Anharmonic zero-point energy of FCuCl⁻

In dimensionless normal coordinates q ∈ ℝ⁴, without rotational and Coriolis terms, model FCuCl⁻ by H = Σωᵢ(pᵢ² + qᵢ²)/2 + V₃ + V₄ + 0.04Σqᵢ⁶, with pᵢ = −i∂ᵢ. In cm⁻¹, ω₁ = 534 (Cu–F stretch), ω₂ = 321 (Cu–Cl stretch), ω₃ = 137 (bend) and ω₄ = 137 (bend), and

V₃ = −31q₁³ − 25q₁²q₂ + 12q₁q₂² + 20(q₁q₃² + q₁q₄²) − 15q₂³ + 6.4(q₂q₃² + q₂q₄²),
V₄ = 2.6q₁⁴ + 1.5q₁²q₂² − 6.1(q₁²q₃² + q₁²q₄²) + 0.99q₂⁴ − 1.2(q₂²q₃² + q₂²q₄²) + 0.46(q₃⁴ + q₄⁴) + 0.92q₃²q₄².

These are the leading terms, rounded, of a fit to B3LYP/def2-TZVPPD gradients, and the sextic wall is added by hand. Bound the lowest eigenvalue E. All claims are about this model, not about experiment.

Bounds, including any figure marked "at least", are rounded outwards (lower ones down, upper ones up), and the threshold for t is rounded up. Widths and percentages come from the printed numbers.

The wall is needed. Without it, the potential along q = t(1, 0, 1, 0) is 335.5t² − 11t³ − 3.04t⁴, negative beyond t = 8.86, so a wave packet moved out there has arbitrarily low energy.

The harmonic ground state has energy 564.5, plus ¾(2.6 + 0.99 + 0.92) + ¼(1.5 − 12.2 − 2.4 + 0.92) = 0.3375 from V₄ and 0.3 from the wall. So E ≤ 565.1375. At second order, V₃'s mean slopes lower this by 20.5²/1068 + 28.6²/642 = 1.668, and its three-quantum states by 1.050 (0.450 from q₁³). The result, 562.420, is no bound.

For polynomials Wᵢ(q), ‖(∂ᵢ + Wᵢ)ψ‖² ≥ 0 says that pᵢ² ≥ ∂ᵢWᵢ − Wᵢ². So E ≥ L if the potential plus Σωᵢ(∂ᵢWᵢ − Wᵢ²)/2 − L is a sum of squares. A semidefinite program finds W and Gram matrices of sizes 16, 8, 8 and 3, which are then made exact and checked. The slack is the distance from L to the best upper bound, 562.442, relative to the 2.70 by which the harmonic state lies above that.

terms in Wᵢ | coefficients | L | slack | time
linear | 8 | 381.7 | 6690% | 200 ms
linear, and qᵢ², qᵢ³ | 14 | 521.3 | 1520% | 100 ms
any quadratic (without qᵢ³) | 22 | 485.8 | 2840% | 100 ms
cubic in qᵢ and one other mode | 42 | 562.15 | 11% | 200 ms
any cubic | 48 | 562.19 | 9.3% | 200 ms

Ritz's method gives E ≤ 563.49 with up to 2 quanta (15 states), 562.447 with up to 4 quanta (70 states), 562.443 with up to 6 quanta (210 states) and 562.442 with up to 14 quanta (3060 states).

The last certificate's largest terms are

W₁ ≈ 0.997q₁ − 0.058q₁² − 0.039 − 0.034q₁q₂ + 0.025q₃²
W₂ ≈ q₂ − 0.062 − 0.046q₂² + 0.023q₁q₂ − 0.022q₁²
W₃ ≈ 0.997q₃ + 0.049q₁q₃ + 0.03q₂q₃ − 0.021q₁²q₃ + 0.004q₁q₂q₃
W₄ ≈ 0.997q₄ + 0.049q₁q₄ + 0.03q₂q₄ − 0.021q₁²q₄ + 0.004q₁q₂q₄

To first order, −31q₁³ calls for 3·(−31)/1602 = −0.058 as the coefficient of q₁² in W₁; the optimum has −0.058. The dual program is a relaxation: it minimizes the energy over moments of q that obey just these inequalities. The next table gives the fall in L when one Wᵢ alone is kept linear, and uncertified moments for linear W / cubic W / the best Ritz state.

mode | loss | ⟨q⟩ | ⟨q²⟩ | ⟨q⁴⟩
1 (534) | 47 | −0.044 / 0.039 / 0.038 | 0.829 / 0.510 / 0.509 | 22.14 / 0.75 / 0.78
2 (321) | 18 | 0.057 / 0.089 / 0.089 | 0.680 / 0.512 / 0.512 | 15.90 / 0.78 / 0.79
3 (137) | 0.16 | 0 | 0.759 / 0.504 / 0.503 | 30.10 / 0.78 / 0.76
4 (137) | 0.16 | 0 | 0.759 / 0.504 / 0.503 | 30.10 / 0.78 / 0.76

Of the first row's slack, the second row (one-mode terms) removes 77%, and the fourth (those and pairs of modes) 99.84%. For this model of FCuCl⁻, 562.19 ≤ E ≤ 562.442, a width of 0.045% of E. The harmonic value 564.5 is too high by at least 2.0, and the second-order one is not excluded. With the wall raised from 0.04, the same methods give [562.61, 563.07] (width 0.46) at 0.12 and [563.9, 565.2] (width 1.3) at 0.4.

Gaps and ratios use the printed bounds unless stated. Intermediate decimals and uncertified values are each rounded from full precision. The final lower bound is the row 'any cubic', and needs its whole certificate, not just the terms printed.